²⁵F in the d5/2–s1/2–d3/2 shell model with a surface delta force, spin 3/2

²⁵F is modelled as one proton and eight neutrons outside an inert ¹⁶O core, in the finite basis of the orbits 0d5/2, 1s1/2 and 0d3/2 at ε = 0, 0.9 and 5.1 MeV. They interact only through the surface delta force −4πA δ(Ω₁₂), with all radial integrals set to 1 and A = 0.7 MeV for pairs of isospin 0 and 1 MeV for isospin 1. Bound E, the lowest of the 153 levels with spin I = 3/2.

Bounds are rounded outwards (lower ones down, upper ones up). Gaps come from the printed numbers, and each set of other percentages is rounded to sum to 100%, counting any unlisted rest.

Diagonal elements of the interaction V, in MeV:
d5/2–d5/2, J = 0…5: −3.00, −1.14, −0.69, −0.64, −0.29, −1.00
d5/2–s1/2, J = 2, 3: −0.56, −1.40 (T = 0) and −1.20, 0 (T = 1)
d5/2–d3/2, J = 1…4: −2.52, −1.00, −0.52, −1.00 (T = 0) and 0, −0.34, 0, −1.14 (T = 1)
s1/2–s1/2, J = 0, 1: −1.00, −0.70
s1/2–d3/2, J = 1, 2: −1.40, −0.84 (T = 0) and 0, −0.80 (T = 1)
d3/2–d3/2, J = 0…3: −2.00, −0.84, −0.40, −0.84
Between J = 0 pairs in d5/2, s1/2, d3/2, V ≈ [−3.00, −1.73, −2.45; −1.73, −1.00, −1.41; −2.45, −1.41, −2.00].

Average over all determinants of protons (d5/2)¹, neutrons (d5/2)⁶ (s1/2)². Pair counts times means of the unrounded V, isospin 0 then 1, are 3.5·(−0.900) + 17.5·(−0.600) for d5/2–d5/2, 1·(−1.050) + 13·(−0.500) for d5/2–s1/2 and 1·(−1.000) for s1/2–s1/2. With Σε = 1.8, this centroid, taken without regard to spin, is −20.40.

H is the sum over 36 pairs of V + (ε₁ + ε₂)/8, whose lowest eigenvalues, with their (J, T), are at least −5.590 (0, 1), −3.766 (1, 0), −3.051 (2, 1) and −2.247 (3, 0). So E ≥ 36·(−5.590) ≥ −201.24. By Sasaki's bound one pair state holds at most (9 − 1)/2 = 4 pairs, so filling the multiplets gives E ≥ 12·(−5.590) + 12·(−3.766) + 12·(−3.051) ≥ −148.89.

Minimizing ⟨H⟩ over two-body density matrices that obey necessary conditions gives a lower bound. Coupled to good angular momentum, the matrix has 63 entries, with ⟨I²⟩ = 15/4 (which fixes the spin only on average) and ⟨T²⟩ ≥ 63/4. D, Q and G require ⟨O†O⟩ ≥ 0 for O = aa, a†a† and a†a, and T1 and T2 require ⟨O†O + OO†⟩ ≥ 0 for a†a†a† and a†a†a, in blocks labelled by the rank and isospin of O. Where a row's optimum clearly violates a block not yet imposed, one is named. The last row gives up isospin averaging, to fix exactly Z = 1 valence proton.
conditions | blocks, largest size | E ≥ | gap | violated eigenvalue | time
D | 10, 5 | −120.94 | 1707% | G(1, 0): −3.7 | 30 ms
DQ | 20, 5 | −120.92 | 1707% | G(1, 0): −3.5 | 60 ms
DG | 22, 8 | −32.61 | 235% | Q(3, 0): −0.022 | 90 ms
DQG | 32, 8 | −32.56 | 234% | T2(5/2, 1/2): −0.18 | 0.1 s
+T1 | 45, 22 | −30.18 | 194% | T2(3/2, 1/2): −0.12 | 0.2 s
+T2 | 60, 66 | −26.74 | 137% | – | 1 s
+sharp Z | 64, 130 | −22.59 | 68% | – | 26 s
From above, diagonalization (732 states, 0.2 s) gives −18.53. So −22.59 ≤ E ≤ −18.53 MeV, with the lower bound from the +sharp Z row, whose own certificate isn't printed. Gaps to that upper bound are shares of 6.00 MeV, the depth of V's lowest eigenvalue.

In the trial state, the DQG certificate's squares make up its gap of 14.03 MeV (G 57%, D 40%, Q 3%). Of its 12 G blocks, these matter most. Listed, from unrounded values, are the lowest eigenvalue at the DQ optimum, the MeV lost if the block is dropped, its squares' value in the trial state, and the main transitions in its leading square.
block | eigenvalue | loss | value | transitions
(3, 0) | −1.69 | 12 | 2.93 | 35% d3/2→d5/2, 26% d5/2→s1/2, 18% s1/2→d5/2
(1, 0) | −3.50 | 11 | 1.84 | 57% d3/2→d5/2, 20% d3/2→d3/2, 8% d5/2→d5/2
(2, 0) | −2.06 | 3.8 | 2.01 | 56% d3/2→d5/2, 18% d3/2→s1/2, 8% s1/2→d3/2
(2, 1) | −0.41 | 0.11 | 1.18 | 47% d3/2→s1/2, 23% d3/2→d5/2, 13% s1/2→d5/2

The orbits' occupations (uncertified), and the number of pairs in the fullest J = 0 isotriplet:
optimum | d5/2 | s1/2 | d3/2 | pairs
DQ | 4.28 | 2.00 | 2.72 | 20.86
DQG | 6.00 | 2.00 | 1.00 | 1.76
+T1 | 5.54 | 1.74 | 1.73 | 1.85
+T2 | 6.30 | 1.94 | 0.76 | 1.63
diagonalization | 6.47 | 1.23 | 1.30 | 1.08

The lowest level of each of these spins, with the same H, has these two lower bounds and upper bound:
I | DQG | +T2, proton number fixed exactly | E ≤
1/2 | −32.84 | −22.11 | −21.77
3/2 | −32.56 | −22.59 | −18.53
5/2 | −31.99 | −22.69 | −22.44
7/2 | −31.12 | −21.99 | −17.61
9/2 | −29.96 | −20.72 | −18.19
11/2 | −28.51 | −18.87 | −16.85
13/2 | −26.77 | −16.44 | −15.72
These figures can't order I = 3/2 against I = 5/2. Above the I = 5/2 level, I = 1/2 lies at 0.33 to 0.92, I = 9/2 lies at 1.72 to 4.50 and I = 7/2 lies at 0.45 to 5.08 MeV, and I = 11/2 and 13/2 lie above it too. A mixture of the I = 1/2 and 5/2 trial states has the same ⟨I²⟩ as I = 3/2 and an energy of at most −22.02, so no further positivity condition could lift that spin's bound above that energy.